Extended Bose–Hubbard model on the lattice of corner-sharing octahedra at filling 1

Each site of the infinite lattice of corner-sharing octahedra (the anion sites of a cubic perovskite) holds any number of bosons, n = b†b. A site has 8 neighbours.
H = −Σ_⟨ij⟩ K_ij + ½ Σ_⟨ij⟩ n_i n_j + Σ u_i, with K_ij = b_i†b_j + h.c. and u = (5/2)n(n − 1).
Bound e, the lowest energy per site at mean density ⟨n⟩ = 1.

Bounds and percentage ranges are rounded outwards (lower ends down, upper ends up). Gaps and other percentages come from the printed numbers.

Anderson's bound writes H as a sum of overlapping cluster Hamiltonians h, each at least its lowest level. Single bonds need no chemical potential here. Each h conserves N = Σ n, so small N can be diagonalized (levels at or near the minimum are rounded down, to certified floors). For the tail of large N, h is bounded by a sum of one-site floors, since ±K_ij ≤ n_i + n_j, and n_i n_j ≥ 0.
A bond has h = −K₁₂ + ½n₁n₂ + (1/8)(u₁ + u₂). On |1, 1⟩, |2, 0⟩ (symmetrized) it is [1/2, −2; −2, 5/8]. For N = 0…6 the lowest levels are 0, −1, −1.4385, −1.315, −0.631, 0.616, 2.424. For whole n the floor is 0.3125n² − 1.3125n ≥ 0.89n − 3.81 on each end, so h ≥ 0.89N − 7.62, which is at least −1.39 from N = 7 on. So e ≥ 4 × (−1.4385) ≥ −5.754.

For the star of bonds around a site, let h be 0.58u − 0.13n at the centre, plus the mean of 0.42u + 0.47n − 4K + 2n n_centre over its 8 neighbours. For N = 0…11 the lowest levels are 0, −1.453, −2.281, −2.856, −3.273, −3.572, −3.779, −3.907, −3.9671, −3.965, −3.908, −3.797, and none is below −3.638 from there to N = 38. For whole n the floor is 1.45n² − 5.58n ≥ 0.6n − 6.56 on the centre and 0.13125n² − 0.5725n ≥ 0.6n − 2.59 on each of 8 tips, so h ≥ 0.6N − 27.28, which is at least −3.88 from N = 39 on. The stars add up to H with u replaced by u + 0.34n, so e ≥ −0.34 − 3.9671 ≥ −4.308.

Trial states bound e from above. The best Gutzwiller product of one-site states that was found has probabilities P(0), P(1), … ≈ 0.293, 0.460, 0.205, 0.038, 0.004, <0.001, … with |⟨b⟩| = 0.98. From its unrounded amplitudes, on-site energy 1.715, neighbours' interaction 2 and hopping −7.683 give e ≤ −3.968. Products of clusters of 2 sites, holding 1/8 of the bonds, give −3.980. Those of 3 sites, holding 1/4 of the bonds, give −3.994. Those of 4 sites, holding 5/16 of the bonds, give −4.001.

In the table, a cluster's bonds first have equal weights within a class, each with its share of its ends. Then each u, n, K_ij and n_i n_j gets its own weight. The chemical potential is optimized for every entry. Sectors up to the listed N are certified one by one, on symmetric states, which hold the lowest level by Perron–Frobenius. An asterisk means that the tail's floor is reached, so a higher N could do better. Gaps from the reweighted bounds to −4.001 are relative to T = 7.68, the size of the hopping energy in the cluster product.
clusters | sites | N ≤ | states in the largest sector | e ≥ (equal) | e ≥ (reweighted) | gap | seconds
bonds | 2 | 24 | 13 | −5.754 | −5.754 | 23% | 0.07
triangles | 3 | 11 | 16 | −5.075 | −5.075 | 14% | 0.04
two triangles on one bond | 4 | 14 | 204 | −4.790 | −4.770 | 10% | 0.3
stars | 9 | 38 | 54719 | −4.313 | −4.306* | 4.0% | 33

For the stars, leaving the weights of n or of u unoptimized gives −4.308 or −4.313. With all weights free, also making equivalent sites agree on every P(n) up to n = 4 adds nothing visible. Thus −4.306 ≤ e ≤ −4.001, and the Gutzwiller bound is too high by 0.42% to 4.5% of T.

With the hopping scaled by s, using reweighted two triangles on one bond:
s | e ≥ | Gutzwiller e ≤ | its largest |⟨b⟩|
1/4 | 0.964 | 1.437 | 0.85
1/2 | −0.875 | −0.225 | 0.95
3/4 | −2.808 | −2.065 | 0.97
5/4 | −6.745 | −5.901 | 0.99
3/2 | −8.728 | −7.852 | 0.99
2 | −12.705 | −11.783 | 0.99
As e is concave in s, the true hopping energy at s = 1 is at least (−12.705 + 4.001)/1 = −8.704 and at most (−4.001 − 0.964)/0.75 = −6.62.